LiH₃⁵⁺ as an irregular cluster: a lower bound from the local energy, built term by term

An electron moves around these fixed nuclei, with positions (x, y, z) in bohr:
  1: charge 3 at (−0.04, −0.02, 0)
  2: charge 1 at (0.37, 0.15, 0.15)
  3: charge 1 at (0.52, −0.04, −0.07)
  4: charge 1 at (0.23, 0.3, −0.08)
E is the ground-state energy. In atomic units, without the constant repulsion between the nuclei, H = −∇²/2 + V, where V is the sum over the nuclei of −(charge)/(distance from the nucleus). Write Δ for ∇².
A variational calculation with many Gaussians gives E ≈ −10.780 (computed). The task is to prove a lower bound without a basis set.

Terms that are alike share a coefficient, and are written as sums:
  Σ is over all the nuclei
  Σ_A is over nucleus 1
  Σ_B is over nucleus 2
  Σ_C is over nucleus 3
  Σ_D is over nucleus 4
  Σ_K is over the pair (2, 4), 0.31 apart
  Σ_L is over the pair (2, 3), 0.33 apart
  Σ_M is over the pair (1, 2), 0.47 apart
  Σ_N is over the pair (1, 4), 0.43 apart
  Σ_O is over the pair (3, 4), 0.45 apart
  Σ_P is over the pair (1, 3), 0.56 apart
  Σ_U is over the triple (1, 2, 4)
Inside a sum, a, b and d are the electron's distances from the first, second and third nucleus. So |∇a| = 1 and Δa = 2/a, and c = ∇a·∇b is the cosine of the angle between the directions to the two nuclei. Also r² = x² + y² + z².

The local energy of φ = exp(−S) is
  W = Hφ/φ = V + ΔS/2 − |∇S|²/2.
For any state ψ, integration by parts gives ⟨ψ|H − W|ψ⟩ = ∫|∇ψ − ψ∇φ/φ|²/2 ≥ 0, so E ≥ inf W (Barta's inequality). Here S must be finite inside the region. It may have cusps, but no kink across a surface, which would add a delta function to W. W is concave in the coefficients of S, so optimizing them is a convex problem with one constraint for each configuration, and only a few constraints are active. Adding a multiple of f to S changes W at the rate Δf/2 − ∇S·∇f. It can raise the best bound by at most its coefficient times the sum of these rates, weighted by the active constraints' Lagrange multipliers. Limits are for ε → 0⁺. Where W diverges, the constraint is that its leading coefficient is not negative, and the rates are those of that coefficient. The rates use the printed coefficients. Multipliers and optimized values are only computed. The multipliers add up to 1, apart from those where W diverges, and negligible ones are left out. “Proved” means that W ≥ the bound was verified for all configurations by interval arithmetic on boxes, with 1/r as a coordinate far away, and with each pole bounded through its coefficient. Proved bounds are rounded down, and the gaps and their percentages come from the bounds and E as printed.

Start with S = α Σ_A(a) + β Σ_B(a) + γ Σ_C(a) + δ Σ_D(a), a product of orbitals on all the nuclei. W's poles at the nuclei must not be negative, so α ≥ 3, β ≥ 1, γ ≥ 1 and δ ≥ 1. But far away all the ∇a are parallel, so |∇S|² tends to at least 36, and the best bound is only −18. S needs each cusp only near its own nucleus.

Each new term comes from a scan of simple ones, with additive constants sized from the variational calculation. Every candidate in turn is added, with all the coefficients roughly optimized, and one is picked by how close its bound comes to the computed E, with a penalty for a long formula. The other candidates shown are sampled afterwards, favouring those that gain, but leaving out any that beat it or nearly tie. Pairs of the candidates shown are tried too, though some may be skipped. A pair is kept only if it looks clearly better than those tried that include the term picked and have no tiny coefficient. The search also tries dropping a term that it added earlier, or changing any additive constant in it. These tries are reported only when they are adopted.

Round 1. About 440 candidates are tried for a term ηf, including these:
  f = ln(Σ_A(exp(−1.5a)) + Σ_B(exp(−1.5a)) + 0.5 Σ_C(exp(−1.5a)) + Σ_D(exp(−1.5a))).
  f = ln(5 Σ_A(exp(−2.5a)) + Σ_B(exp(−2.5a)) + Σ_C(exp(−2.5a)) + Σ_D(exp(−2.5a))).
  f = Σ_K(1/(0.1 + ab)), Δf = Σ_K(−2a/(b(0.1 + ab)²) − 2b/(a(0.1 + ab)²) − 2c/(0.1 + ab)² + 2a²/(0.1 + ab)³ + 2b²/(0.1 + ab)³ + 4abc/(0.1 + ab)³).
  f = Σ_L(ln(a² + b²)), Δf = Σ_L(12/(a² + b²) − 4a²/(a² + b²)² − 4b²/(a² + b²)² − 8abc/(a² + b²)²).
With all the coefficients optimized again:
  f | best η | bound
  ln(Σ_A(exp(−1.5a)) + Σ_B(exp(−1.5a)) + 0.5 Σ_C(exp(−1.5a)) + Σ_D(exp(−1.5a))) | −3.6 | −11.5
  ln(5 Σ_A(exp(−2.5a)) + Σ_B(exp(−2.5a)) + Σ_C(exp(−2.5a)) + Σ_D(exp(−2.5a))) | −1.2 | −11.2
  Σ_K(1/(0.1 + ab)) | −0.015 | −14.6
  Σ_L(ln(a² + b²)) | no gain (meaning under about 1% of what is left to gain)
Keep ln(5 Σ_A(exp(−2.5a)) + Σ_B(exp(−2.5a)) + Σ_C(exp(−2.5a)) + Σ_D(exp(−2.5a))), so that S = α Σ_A(a) + β Σ_B(a) + γ Σ_C(a) + δ Σ_D(a) + η ln(5 Σ_A(exp(−2.5a)) + Σ_B(exp(−2.5a)) + Σ_C(exp(−2.5a)) + Σ_D(exp(−2.5a))).
With η = −1.2, δ = 0.26, γ = 0.17, β = 0.24 and α = 0.54, E ≥ −11.18 is proved, which leaves a gap of 0.40 to the computed E.
At the optimum, the active constraints are:
  (1) (0.27, 0.13, −0.29), 0.27 from nucleus 4: multiplier 0.33
  (2) (0.18, 0.34, 0.21), 0.28 from nucleus 2: multiplier 0.23
  (3) (−0.17, −0.09, 0), 0.15 from nucleus 1: multiplier 0.23
  (4) (0.34, −0.09, 0.25), 0.26 from nucleus 2: multiplier 0.21

Round 2. About 400 candidates are tried for a term ζf, including these:
  f = Σ_P(1/(0.1 + ab)), Δf = Σ_P(−2a/(b(0.1 + ab)²) − 2b/(a(0.1 + ab)²) − 2c/(0.1 + ab)² + 2a²/(0.1 + ab)³ + 2b²/(0.1 + ab)³ + 4abc/(0.1 + ab)³).
  f = ln(Σ_A(exp(−2.5a)) + Σ_B(exp(−2.5a)) + Σ_C(exp(−2.5a)) + 0.7 Σ_D(exp(−2.5a))).
  f = Σ_O((a − b)⁴), Δf = Σ_O(8(a − b)³/a − 8(a − b)³/b + 24(1 − c)(a − b)²).
  f = Σ_M(b/(1 + a)), Δf = Σ_M(2/(b(1 + a)) − 2b/(a(1 + a)²) − 2c/(1 + a)² + 2b/(1 + a)³).
  f = xy/√(0.05 + r²), Δf = 3r²xy/((0.05 + r²)²√(0.05 + r²)) − 7xy/((0.05 + r²)√(0.05 + r²)).
With all the coefficients optimized again:
  f | rates at (1), (2), (3), (4) | weighted sum | best ζ | bound
  Σ_P(1/(0.1 + ab)) | 12, 19, 25, 14 | 17 | 0.0019 | −11.14
  ln(Σ_A(exp(−2.5a)) + Σ_B(exp(−2.5a)) + Σ_C(exp(−2.5a)) + 0.7 Σ_D(exp(−2.5a))) | 0.033, 0.097, −0.88, −0.33 | −0.24 | −0.21 | −11.14
  Σ_O((a − b)⁴) | 0.11, 0.16, 0.046, 0.094 | 0.10 | 0.070 | −11.16
  Σ_M(b/(1 + a)) | −0.21, 1.0, −3.6, 1.2 | −0.42 | −0.59 | −11.03
  xy/√(0.05 + r²) | −0.96, −1.5, −3.5, 1.7 | −1.1 | −0.024 | −11.15
Keep Σ_M(b/(1 + a)), so that S = α Σ_A(a) + β Σ_B(a) + γ Σ_C(a) + δ Σ_D(a) + η ln(5 Σ_A(exp(−2.5a)) + Σ_B(exp(−2.5a)) + Σ_C(exp(−2.5a)) + Σ_D(exp(−2.5a))) + ζ Σ_M(b/(1 + a)).
With ζ = −0.6, η = −1.03, δ = 0.33, γ = 0.18, β = 0.77 and α = 0.65, E ≥ −11.05 is proved, which leaves a gap of 0.27.
At the optimum, the active constraints are:
  (1) (−0.21, −0.16, 0.04), 0.22 from nucleus 1: multiplier 0.37
  (2) (0.27, 0.32, −0.27), 0.20 from nucleus 4: multiplier 0.28
  (3) (0.22, −0.02, 0.13), 0.23 from nucleus 2: multiplier 0.26
  (4) (0.33, 0.19, −0.3), 0.27 from nucleus 4: multiplier 0.09

Round 3. About 390 candidates are tried for a term κf, including these:
  f = Σ_P((a − b)²/(a + b)²), Δf = Σ_P(4(a − b)/(a(a + b)²) − 4(a − b)/(b(a + b)²) + 4(1 − c)/(a + b)² − 4(a − b)²/(a(a + b)³) − 4(a − b)²/(b(a + b)³) + 12(1 + c)(a − b)²/(a + b)⁴).
  f = Σ_C(ln(0.5 + a²)), Δf = Σ_C(6/(0.5 + a²) − 4a²/(0.5 + a²)²).
  f = ln(Σ_A(exp(−6a)) + Σ_B(exp(−6a)) + Σ_C(exp(−6a)) + 30 Σ_D(exp(−6a))).
  f = ln(Σ(1/(0.5 + a²))), for which, with m for the sum, ∇m = Σ((−2a/(0.5 + a²)²)∇a), Δm = Σ(8a²/(0.5 + a²)³ − 6/(0.5 + a²)²) and Δf = Δm/m − |∇m|²/m².
  f = Σ_N(a/(1 + b)), Δf = Σ_N(2/(a(1 + b)) − 2a/(b(1 + b)²) − 2c/(1 + b)² + 2a/(1 + b)³).
With all the coefficients optimized again:
  f | rates at (1), (2), (3), (4) | weighted sum | best κ | bound
  Σ_P((a − b)²/(a + b)²) | 2.1, 1.1, 7.4, 1.3 | 3.1 | 0.015 | −11.008
  Σ_C(ln(0.5 + a²)) | −3.44, 0.365, 4.38, 2.08 | 0.16 | 0.046 | −11.030
  ln(Σ_A(exp(−6a)) + Σ_B(exp(−6a)) + Σ_C(exp(−6a)) + 30 Σ_D(exp(−6a))) | 10.9, −11.3, −4.79, −5.87 | −0.90 | −0.029 | −11.014
  ln(Σ(1/(0.5 + a²))) | 1.7, −0.30, −3.3, −0.62 | −0.37 | −0.19 | −10.972
  Σ_N(a/(1 + b)) | 0.058, −2.1, 1.0, −1.4 | −0.43 | −0.34 | −10.949
Keep Σ_N(a/(1 + b)), so that S = α Σ_A(a) + β Σ_B(a) + γ Σ_C(a) + δ Σ_D(a) + η ln(5 Σ_A(exp(−2.5a)) + Σ_B(exp(−2.5a)) + Σ_C(exp(−2.5a)) + Σ_D(exp(−2.5a))) + ζ Σ_M(b/(1 + a)) + κ Σ_N(a/(1 + b)).
With κ = −0.34, ζ = −0.4, η = −1.04, δ = 0.26, γ = 0.2, β = 0.61 and α = 0.91, E ≥ −10.952 is proved, which leaves a gap of 0.17.
At the optimum, the active constraints are:
  (1) (0.12, 0.18, 0.12), 0.25 from nucleus 2: multiplier 0.3
  (2) (0.35, 0.03, −0.35), 0.33 from nucleus 3: multiplier 0.28
  (3) (−0.21, −0.07, 0.02), 0.18 from nucleus 1: multiplier 0.24
  (4) (0.68, −0.18, −0.13), 0.22 from nucleus 3: multiplier 0.17
  (5) (0.43, −0.12, 0.19), 0.28 from nucleus 2: multiplier 0.01

Round 4. About 390 candidates are tried for a term νf, including these:
  f = Σ_P((a − b)²/(a + b)²).
  f = xyz/(0.05 + r²)³, Δf = 48r²xyz/(0.05 + r²)⁵ − 54xyz/(0.05 + r²)⁴.
  f = Σ_M((a − b)²/(a + b)²), Δf = Σ_M(4(a − b)/(a(a + b)²) − 4(a − b)/(b(a + b)²) + 4(1 − c)/(a + b)² − 4(a − b)²/(a(a + b)³) − 4(a − b)²/(b(a + b)³) + 12(1 + c)(a − b)²/(a + b)⁴).
  f = Σ_M(ln(a + b)), Δf = Σ_M(2/(a(a + b)) + 2/(b(a + b)) − 2(1 + c)/(a + b)²).
  f = Σ_U(abd/(a + b + d)³).
With all the coefficients optimized again:
  f | rates at (1), (2), (3), (4), (5) | weighted sum | best ν | bound
  Σ_P((a − b)²/(a + b)²) | 2.9, 1.4, 0.85, 1.6, 1.3 | 1.8 | 0.010 | −10.933
  xyz/(0.05 + r²)³ | −230, −0.83, −45, −0.28, 10 | −80 | −0.00015 | −10.940
  Σ_M((a − b)²/(a + b)²) | 10, 0.75, 1.2, 0.47, 1.4 | 3.6 | 0.0084 | −10.921
  Σ_M(ln(a + b)) | 8.9, −3.8, −4.1, −4.6, −2.2 | −0.18 | no gain
  Σ_U(abd/(a + b + d)³) | −0.59, −0.052, −0.034, −0.023, −0.046 | −0.20 | −0.23 | −10.913
Keep Σ_U(abd/(a + b + d)³), so that S = α Σ_A(a) + β Σ_B(a) + γ Σ_C(a) + δ Σ_D(a) + η ln(5 Σ_A(exp(−2.5a)) + Σ_B(exp(−2.5a)) + Σ_C(exp(−2.5a)) + Σ_D(exp(−2.5a))) + ζ Σ_M(b/(1 + a)) + κ Σ_N(a/(1 + b)) + ν Σ_U(abd/(a + b + d)³).
With ν = −0.23, κ = −0.33, ζ = −0.47, η = −1.03, δ = 0.251, γ = 0.21, β = 0.666 and α = 0.897, E ≥ −10.917 is proved, which leaves a gap of 0.14.
At the optimum, the active constraints are:
  (1) (0.4, 0.03, −0.42), 0.38 from nucleus 3: multiplier 0.49
  (2) (−0.113, −0.001, 0.083), 0.11 from nucleus 1: multiplier 0.16
  (3) (0.235, 0.07, 0.162), 0.16 from nucleus 2: multiplier 0.15
  (4) (0.05, 0.28, −0.09), 0.18 from nucleus 4: multiplier 0.12
  (5) (0.67, −0.18, −0.25), 0.27 from nucleus 3: multiplier 0.08

Round 5. About 380 candidates are tried for a term τf, including these:
  f = ln(Σ_A(exp(−6a)) + 2 Σ_B(exp(−6a)) + Σ_C(exp(−6a)) + Σ_D(exp(−6a))).
  f = z/(0.05 + r²), Δf = 8r²z/(0.05 + r²)³ − 10z/(0.05 + r²)².
  f = Σ_M(ab/(a + b)), Δf = Σ_M(2a/(b(a + b)) + 2b/(a(a + b)) + 2c/(a + b) − 2a(2 + c)/(a + b)² − 2b(2 + c)/(a + b)² + 4ab(1 + c)/(a + b)³).
  f = Σ_P(ln(0.5 + ab)), Δf = Σ_P(2a/(b(0.5 + ab)) + 2b/(a(0.5 + ab)) + 2c/(0.5 + ab) − a²/(0.5 + ab)² − b²/(0.5 + ab)² − 2abc/(0.5 + ab)²).
  f = Σ_B(1/(0.5 + a²)), Δf = Σ_B(8a²/(0.5 + a²)³ − 6/(0.5 + a²)²).
  f = Σ_P(ln(a + b)), Δf = Σ_P(2/(a(a + b)) + 2/(b(a + b)) − 2(1 + c)/(a + b)²).
  f = ln(Σ_A(exp(−3a)) + 1.5 Σ_B(exp(−3a)) + Σ_C(exp(−3a)) + Σ_D(exp(−3a))).
With all the coefficients optimized again:
  f | rates at (1), (2), (3), (4), (5) | weighted sum | best τ | bound
  ln(Σ_A(exp(−6a)) + 2 Σ_B(exp(−6a)) + Σ_C(exp(−6a)) + Σ_D(exp(−6a))) | 9.0, −19, −22, −7.7, 5.5 | −2.4 | −0.0077 | −10.904
  z/(0.05 + r²) | 1.4, −82, −27, 12, 0.12 | −15 | −0.00066 | −10.909
  Σ_M(ab/(a + b)) | −1.01, 2.59, 1.44, −0.238, −1.27 | 0.0053 | no gain
  Σ_P(ln(0.5 + ab)) | −0.92, 6.1, 1.3, 0.25, −1.1 | 0.66 | 0.057 | −10.898
  Σ_B(1/(0.5 + a²)) | 3.7, 1.5, −11, −0.51, 4.4 | 0.69 | 0.014 | −10.906
  Σ_P(ln(a + b)) | −3.2, 1.3, 3.5, −1.3, −4.4 | −1.3 | −0.023 | −10.891
  ln(Σ_A(exp(−3a)) + 1.5 Σ_B(exp(−3a)) + Σ_C(exp(−3a)) + Σ_D(exp(−3a))) | 4.0, −5.6, −9.4, −4.0, 4.2 | −0.49 | −0.042 | −10.904
Keep Σ_P(ln(a + b)), so that S = α Σ_A(a) + β Σ_B(a) + γ Σ_C(a) + δ Σ_D(a) + η ln(5 Σ_A(exp(−2.5a)) + Σ_B(exp(−2.5a)) + Σ_C(exp(−2.5a)) + Σ_D(exp(−2.5a))) + ζ Σ_M(b/(1 + a)) + κ Σ_N(a/(1 + b)) + ν Σ_U(abd/(a + b + d)³) + τ Σ_P(ln(a + b)).
With τ = −0.02, ν = −0.17, κ = −0.33, ζ = −0.4, η = −1.03, δ = 0.249, γ = 0.235, β = 0.607 and α = 0.946, E ≥ −10.896 is proved, which leaves a gap of 0.12.
At the optimum, the active constraints are:
  (1) (0.5, 0.2, −0.48), 0.48 from nucleus 3: multiplier 0.26
  (2) (0.278, −0.001, 0.076), 0.19 from nucleus 2: multiplier 0.25
  (3) (−0.24, −0.06, 0.02), 0.20 from nucleus 1: multiplier 0.23
  (4) (0.05, 0.29, −0.13), 0.19 from nucleus 4: multiplier 0.18
  (5) (0.79, −0.11, −0.21), 0.31 from nucleus 3: multiplier 0.08
  (6) (ε − 0.04, −0.02, 0), on nucleus 1: εW → α − 2.12η − 0.469ζ + 0.701κ + 0.279ν + 1.77τ − 3 (to three digits), multiplier 0.31

Round 6. About 370 candidates are tried for a term ξf, including these:
  f = ln(2 Σ_A(exp(−6a)) + Σ_B(exp(−6a)) + Σ_C(exp(−6a)) + Σ_D(exp(−6a))).
  f = ln(Σ_A(exp(−6a)) + Σ_B(exp(−6a)) + 30 Σ_C(exp(−6a)) + Σ_D(exp(−6a))).
  f = Σ_K(b/(0.1 + a)), Δf = Σ_K(2/(b(0.1 + a)) − 2b/(a(0.1 + a)²) − 2c/(0.1 + a)² + 2b/(0.1 + a)³).
  f = xy/√(0.05 + r²).
  f = Σ_M(a/(a + b)), Δf = Σ_M(2/(a(a + b)) − 2(2 + c)/(a + b)² − 2a/(b(a + b)²) + 4a(1 + c)/(a + b)³).
  f = ln(10 Σ_A(exp(−6a)) + Σ_B(exp(−6a)) + Σ_C(exp(−6a)) + Σ_D(exp(−6a))).
  f = Σ_N(ln(a² + b²)), Δf = Σ_N(12/(a² + b²) − 4a²/(a² + b²)² − 4b²/(a² + b²)² − 8abc/(a² + b²)²).
With all the coefficients optimized again:
  f | rates at (1), (2), (3), (4), (5), (6) | weighted sum | best ξ | bound
  ln(2 Σ_A(exp(−6a)) + Σ_B(exp(−6a)) + Σ_C(exp(−6a)) + Σ_D(exp(−6a))) | 13.1, −5.49, −2.47, −3.23, 8.61, −5.53 | −0.14 | no gain
  ln(Σ_A(exp(−6a)) + Σ_B(exp(−6a)) + 30 Σ_C(exp(−6a)) + Σ_D(exp(−6a))) | 7.3, −23, 7.2, 0.057, 5.9, −2.8 | −2.6 | −0.015 | −10.875
  Σ_K(b/(0.1 + a)) | −0.64, −8.3, −0.41, 6.1, −0.10, 0 | −1.2 | −0.0036 | −10.888
  xy/√(0.05 + r²) | −0.95, 0.70, −2.1, −0.046, 1.4, 0 | −0.45 | no gain
  Σ_M(a/(a + b)) | 0.084, −5.2, −0.058, 0.035, 0.23, 2.1 | −0.62 | −0.0091 | −10.888
  ln(10 Σ_A(exp(−6a)) + Σ_B(exp(−6a)) + Σ_C(exp(−6a)) + Σ_D(exp(−6a))) | 15, −2.3, −3.9, 1.1, 10, −5.9 | 1.6 | 0.022 | −10.869
  Σ_N(ln(a² + b²)) | −8.45, 7.51, −8.39, 13.6, −8.30, 0 | −0.47 | no gain
Keep ln(10 Σ_A(exp(−6a)) + Σ_B(exp(−6a)) + Σ_C(exp(−6a)) + Σ_D(exp(−6a))), so that S = α Σ_A(a) + β Σ_B(a) + γ Σ_C(a) + δ Σ_D(a) + η ln(5 Σ_A(exp(−2.5a)) + Σ_B(exp(−2.5a)) + Σ_C(exp(−2.5a)) + Σ_D(exp(−2.5a))) + ζ Σ_M(b/(1 + a)) + κ Σ_N(a/(1 + b)) + ν Σ_U(abd/(a + b + d)³) + τ Σ_P(ln(a + b)) + ξ ln(10 Σ_A(exp(−6a)) + Σ_B(exp(−6a)) + Σ_C(exp(−6a)) + Σ_D(exp(−6a))).
With ξ = 0.02, τ = −0.029, ν = −0.18, κ = −0.3, ζ = −0.34, η = −1.13, δ = 0.234, γ = 0.235, β = 0.534 and α = 0.877, E ≥ −10.872 is proved, which leaves a gap of 0.092.

In all, S = 0.877 Σ_A(a) + 0.534 Σ_B(a) + 0.235 Σ_C(a) + 0.234 Σ_D(a) − 1.13 ln(5 Σ_A(exp(−2.5a)) + Σ_B(exp(−2.5a)) + Σ_C(exp(−2.5a)) + Σ_D(exp(−2.5a))) − 0.34 Σ_M(b/(1 + a)) − 0.3 Σ_N(a/(1 + b)) − 0.18 Σ_U(abd/(a + b + d)³) − 0.029 Σ_P(ln(a + b)) + 0.02 ln(10 Σ_A(exp(−6a)) + Σ_B(exp(−6a)) + Σ_C(exp(−6a)) + Σ_D(exp(−6a)))
gives E ≥ −10.872. The gap is 0.85% of the binding energy, −E.